Temple's inequality for a linear rotor in an axial field

(a) A linear rotor has H = L² + V with V = −4 cos²θ + 2 cos⁴θ, in units of its rotational constant. E₀ is its lowest energy. Enclose E₀ from the mean and variance of H in simple states, with a proved bound on the next level.
(b) As in (a), with V = −4 cos²θ + 10 cos⁴θ.
(c) As in (a), with V = −4 cos²θ + 16 cos⁴θ.

Bounds are rounded outwards (lower ones down, upper ones up), and energy variances are rounded up. Gaps and percentages come from the rounded numbers as printed.

(a) The ground state has no node, so work among functions of θ alone. Here ∇²ψ = ψ″ + ψ′ cot θ, with weight sin θ. With c = cos θ ∈ [−1, 1], V = 2c⁴ − 4c².

Let E₁ be the next level in this sector. Without V, level n is n(n + 1). Since
  V + 2 = 2c⁴ − 4c² + 2 = 2(1 − c²)² ≥ 0
min–max gives E₁ ≥ 2 − 2 = 0.

If E₁ ≥ ρ, then (H − E₀)(H − ρ) ≥ 0, so a state of mean energy η < ρ and variance σ² gives Temple's bounds η − σ²/(ρ − η) ≤ E₀ ≤ η. Take ρ = 0.

For ψ = 1 + c²/2, (H + 1)ψ = c⁶ − c²/2. Averaging over the normalized measure, ⟨cⁿ⁺²⟩/⟨cⁿ⟩ = (n + 1)/(n + 3) and odd moments vanish, so ⟨c²⟩ = 1/3, ⟨c⁴⟩ = 1/5, ⟨c⁶⟩ = 1/7, ⟨c⁸⟩ = 1/9 and ⟨c¹²⟩ = 1/13. Then
  ‖ψ‖² = ⟨c⁴/4 + c² + 1⟩ = 1/20 + 1/3 + 1 = 83/60
  (ψ, (H + 1)ψ) = ⟨c⁸/2 + c⁶ − c⁴/4 − c²/2⟩ = 1/18 + 1/7 − 1/20 − 1/6 = −23/1260
  ‖(H + 1)ψ‖² = ⟨c¹² − c⁸ + c⁴/4⟩ = 1/13 − 1/9 + 1/20 = 37/2340
so η = −1 + (−23/1260)/(83/60) = −1766/1743 and σ² = (37/2340)/(83/60) − (23/1743)² < 0.0113. Thus E₀ ≥ −1766/1743 − 0.0113/(1766/1743) > −1.0244.

So −1.0244 ≤ E₀ ≤ −1.0131, a gap of 1.1% of the zero-point energy (0.986). Numerically (uncertified) E₀ ≈ −1.01419. On the same scale the lower bound misses it by 1.0%, and the upper by 0.11%. By Eckart's inequality this state has a squared overlap of at least (ρ − η)/(ρ − E₀) ≥ (1766/1743)/(1.0244) ≥ 0.989 with the true one.

(b) With c = cos θ ∈ [−1, 1], V = 10c⁴ − 4c².

Without V, level n is n(n + 1). Since
  V + 2/5 = 10c⁴ − 4c² + 2/5 = 10(c² − 1/5)² ≥ 0
min–max gives E₁ ≥ 2 − 2/5 = 8/5.

Take ρ = 8/5.

For ψ = 1 − c²/2, Hψ = −5c⁶ + 12c⁴ − 7c² + 1. Averaging over the normalized measure, ⟨cⁿ⁺²⟩/⟨cⁿ⟩ = (n + 1)/(n + 3) and odd moments vanish, so ⟨c²⟩ = 1/3, ⟨c⁴⟩ = 1/5, ⟨c⁶⟩ = 1/7, ⟨c⁸⟩ = 1/9, ⟨c¹⁰⟩ = 1/11 and ⟨c¹²⟩ = 1/13. Then
  ‖ψ‖² = ⟨c⁴/4 − c² + 1⟩ = 1/20 − 1/3 + 1 = 43/60
  (ψ, Hψ) = ⟨5c⁸/2 − 11c⁶ + 31c⁴/2 − 15c²/2 + 1⟩ = 5/18 − 11/7 + 31/10 − 5/2 + 1 = 193/630
  ‖Hψ‖² = ⟨25c¹² − 120c¹⁰ + 214c⁸ − 178c⁶ + 73c⁴ − 14c² + 1⟩ = 25/13 − 120/11 + 214/9 − 178/7 + 73/5 − 14/3 + 1 = 13357/45045
so η = (193/630)/(43/60) = 386/903 and σ² = (13357/45045)/(43/60) − (386/903)² < 0.232. Thus E₀ ≥ 386/903 − 0.232/(8/5 − 386/903) > 0.229.

So 0.229 ≤ E₀ ≤ 0.428, a gap of 24% of the zero-point energy (0.816). Numerically (uncertified) E₀ ≈ 0.4163. On the same scale the lower bound misses it by 23%, and the upper by 1.4%. By Eckart's inequality this state has a squared overlap of at least (ρ − η)/(ρ − E₀) ≥ (5294/4515)/(8/5 − 0.229) ≥ 0.85 with the true one.

(c) With c = cos θ ∈ [−1, 1], V = 16c⁴ − 4c².

Without V, level n is n(n + 1). Since
  V + 1/4 = 16c⁴ − 4c² + 1/4 = 16(c² − 1/8)² ≥ 0
min–max gives E₁ ≥ 2 − 1/4 = 7/4.

Take ρ = 7/4.

For ψ = 1 − 3c²/4, (H − 1)ψ = −12c⁶ + 19c⁴ − 31c²/4 + 1/2. Averaging over the normalized measure, ⟨cⁿ⁺²⟩/⟨cⁿ⟩ = (n + 1)/(n + 3) and odd moments vanish, so ⟨c²⟩ = 1/3, ⟨c⁴⟩ = 1/5, ⟨c⁶⟩ = 1/7, ⟨c⁸⟩ = 1/9, ⟨c¹⁰⟩ = 1/11 and ⟨c¹²⟩ = 1/13. Then
  ‖ψ‖² = ⟨9c⁴/16 − 3c²/2 + 1⟩ = 9/80 − 1/2 + 1 = 49/80
  (ψ, (H − 1)ψ) = ⟨9c⁸ − 105c⁶/4 + 397c⁴/16 − 65c²/8 + 1/2⟩ = 1 − 15/4 + 397/80 − 65/24 + 1/2 = 1/240
  ‖(H − 1)ψ‖² = ⟨144c¹² − 456c¹⁰ + 547c⁸ − 613c⁶/2 + 1265c⁴/16 − 31c²/4 + 1/4⟩ = 144/13 − 456/11 + 547/9 − 613/14 + 253/16 − 31/12 + 1/4 = 13493/144144
so η = 1 + (1/240)/(49/80) = 148/147 and σ² = (13493/144144)/(49/80) − (1/147)² < 0.153. Thus E₀ ≥ 148/147 − 0.153/(7/4 − 148/147) > 0.800.

So 0.800 ≤ E₀ ≤ 1.007, a gap of 17% of the zero-point energy (1.25). Numerically (uncertified) E₀ ≈ 1.0013. On the same scale the lower bound misses it by 16%, and the upper by 0.46%. By Eckart's inequality this state has a squared overlap of at least (ρ − η)/(ρ − E₀) ≥ (437/588)/(7/4 − 0.8) ≥ 0.78 with the true one.